Bottom of the lowest band, from local energies, in a simple cubic lattice with space group Pn3̄m

A particle in the infinite continuum has H = −∇² + V, where

V = 2 C₁ + 2.5 C₂
C₁ = cos(x + y) − cos(x − y) + cyclic
C₂ = cos 3x cos y cos z + cyclic

Lengths are in units of a/2π and energies of (2πħ/a)²/2m, for a cube of side a. Reciprocal vectors G = (h, j, l) have integer entries, and |G|² = h² + j² + l². Bound the least energy E₀, which is measured from V's mean. “+ cyclic” adds the two images, under x → y → z → x, of all the terms before it in its sum.

Bounds are rounded outwards (lower ones down, upper ones up). Percentages come from the printed numbers.

Term by term V ≥ −(2×6 + 2.5×3) = −19.5, and subdividing the cell proves V ≥ v = −12.1. To improve on E₀ ≥ −12.1, write H = (∇ + ∇S)†·(∇ + ∇S) + ε, with S real and periodic. Here ε = V + ∇²S − |∇S|² is the local energy of exp(−S). The first term is nonnegative and annihilates exp(−S), so min ε ≤ E₀ ≤ max ε (Barta).

Build S from C₁ and C₂. Each symmetrized wave C below has −∇²C = tC, so its coefficient in ∇Cᵢ·∇Cⱼ is that in CᵢCⱼ times (tᵢ + tⱼ − t)/2.

wave | t | size at most
C₁ | 2 | 6
C₂ | 11 | 3
C₃ = cos 2x + cos 2y + cos 2z | 4 | 3
C₄ = cos 2x sin y sin z + cyclic | 6 | 3
C₅ = cos(2x + 2y) + cos(2x − 2y) + cyclic | 8 | 6
C₆ = sin 2x sin 2y cos z + cyclic | 9 | 3
C₇ = cos 2x cos 2y cos 2z | 12 | 1
C₈ = cos 3x sin 2y sin 2z + cyclic | 17 | 3
C₉ = cos 4x cos 2y + cos 4x cos 2z + cyclic | 20 | 6
C₁₀ = sin 4x sin 2y cos z + sin 4x cos y sin 2z + cyclic | 21 | 6
C₁₁ = cos 4x cos 2y cos 2z + cyclic | 24 | 3
C₁₂ = cos(4x + 4y) + cos(4x − 4y) + cyclic | 32 | 6
C₁₃ = cos 6x + cos 6y + cos 6z | 36 | 3
C₁₄ = cos 4x cos 4y cos 2z + cyclic | 36 | 3
C₁₅ = cos 6x cos 2y + cos 6x cos 2z + cyclic | 40 | 6
C₁₆ = cos 6x cos 2y cos 2z + cyclic | 44 | 3

C₁² = 3 − 2 C₁ − 2 C₃ − 4 C₄ + (1/2) C₅, so |∇C₁|² = 6 − 2 C₁ + 4 C₄ − C₅
C₁C₂ = C₆ − (1/2) C₈ − (1/2) C₁₀, so ∇C₁·∇C₂ = 2 C₆ + C₈ + 2 C₁₀
C₂² = 3/8 + (1/4) C₃ + (3/16) C₅ + (3/4) C₇ + (1/4) C₉ + (1/2) C₁₁ + (1/8) C₁₂ + (1/8) C₁₃ + (1/4) C₁₄ + (1/8) C₁₅ + (1/8) C₁₆, so |∇C₂|² = 33/8 + (9/4) C₃ + (21/16) C₅ + (15/4) C₇ + (1/4) C₉ − (1/2) C₁₁ − (5/8) C₁₂ − (7/8) C₁₃ − (7/4) C₁₄ − (9/8) C₁₅ − (11/8) C₁₆

For S = s₁C₁ + s₂C₂, ε has mean −6 s₁² − 4.125 s₂², and its terms include C₁ times 2 − 2 s₁ + 2 s₁² and C₂ times 2.5 − 11 s₂.

The coefficients 1 and 5/22 would make ∇²S cancel V. Tuned for a term-by-term estimate, S = 0.052 C₁ + 0.22 C₂ gives
ε = −0.215874 + 1.901408 C₁ + 0.08 C₂ − 0.1089 C₃ − 0.010816 C₄ − 0.060821 C₅ − 0.04576 C₆ − 0.1815 C₇ − 0.02288 C₈ − 0.0121 C₉ − 0.04576 C₁₀ + 0.0242 C₁₁ + 0.03025 C₁₂ + 0.04235 C₁₃ + 0.0847 C₁₄ + 0.05445 C₁₅ + 0.06655 C₁₆.
The waves add up to at most 14.269 in size, so E₀ ≥ −14.49, which is no better than v.

Tuned for the true minimum, S = 0.46 C₁ + 0.15 C₂ gives
ε = −1.3624125 + 1.5032 C₁ + 0.85 C₂ − 0.050625 C₃ − 0.8464 C₄ + 0.18206875 C₅ − 0.276 C₆ − 0.084375 C₇ − 0.138 C₈ − 0.005625 C₉ − 0.276 C₁₀ + 0.01125 C₁₁ + 0.0140625 C₁₂ + 0.0196875 C₁₃ + 0.039375 C₁₄ + 0.0253125 C₁₅ + 0.0309375 C₁₆.
Subdivision proves −7.01 ≤ ε ≤ 2.6 everywhere.

Since min ε is concave in S, it can be maximized numerically, and then proved by subdivision. The listed waves join S in order of their terms' sizes in the last ε above. The shortfall is measured from the upper end of −6.4706 ≤ E₀ ≤ −6.4705, which Ritz's method and a Schur complement give in 650 fully symmetric functions (the ground state is positive, so it has that symmetry).

waves in S | rounded coefficients of C₁, C₂ | E₀ ≥ | relative shortfall | time
C₁ and C₂ | 0.46, 0.15 | −6.995 | 8.1% | 2.5 s
+ C₄, C₁₀ | 0.61, 0.19 | −6.681 | 3.3% | 0.6 s
+ C₅, C₆, C₈ | 0.60, 0.12 | −6.646 | 2.7% | 0.6 s
+ C₃, C₇, C₁₄, C₁₅, C₁₆ | 0.67, 0.059 | −6.560 | 1.4% | 1.1 s

Add one wave to C₁ and C₂ and optimize again, for six of the 14 others. C₃ with a rounded coefficient of −0.015 gives E₀ ≥ −6.950 (removing 8.6% of the shortfall), C₄ with −0.046 gives −6.966 (5.5%), C₆ with −0.027 gives −6.934 (12%), C₈ with −0.012 gives −6.954 (7.8%) and C₁₀ with −0.0031 gives −6.930 (12%). C₅ removes little or nothing.

Second-order perturbation theory gives −2²×3/2 − 2.5²×(3/8)/11 ≈ −6.213, which is provably too high, by about 4.0% of |E₀|.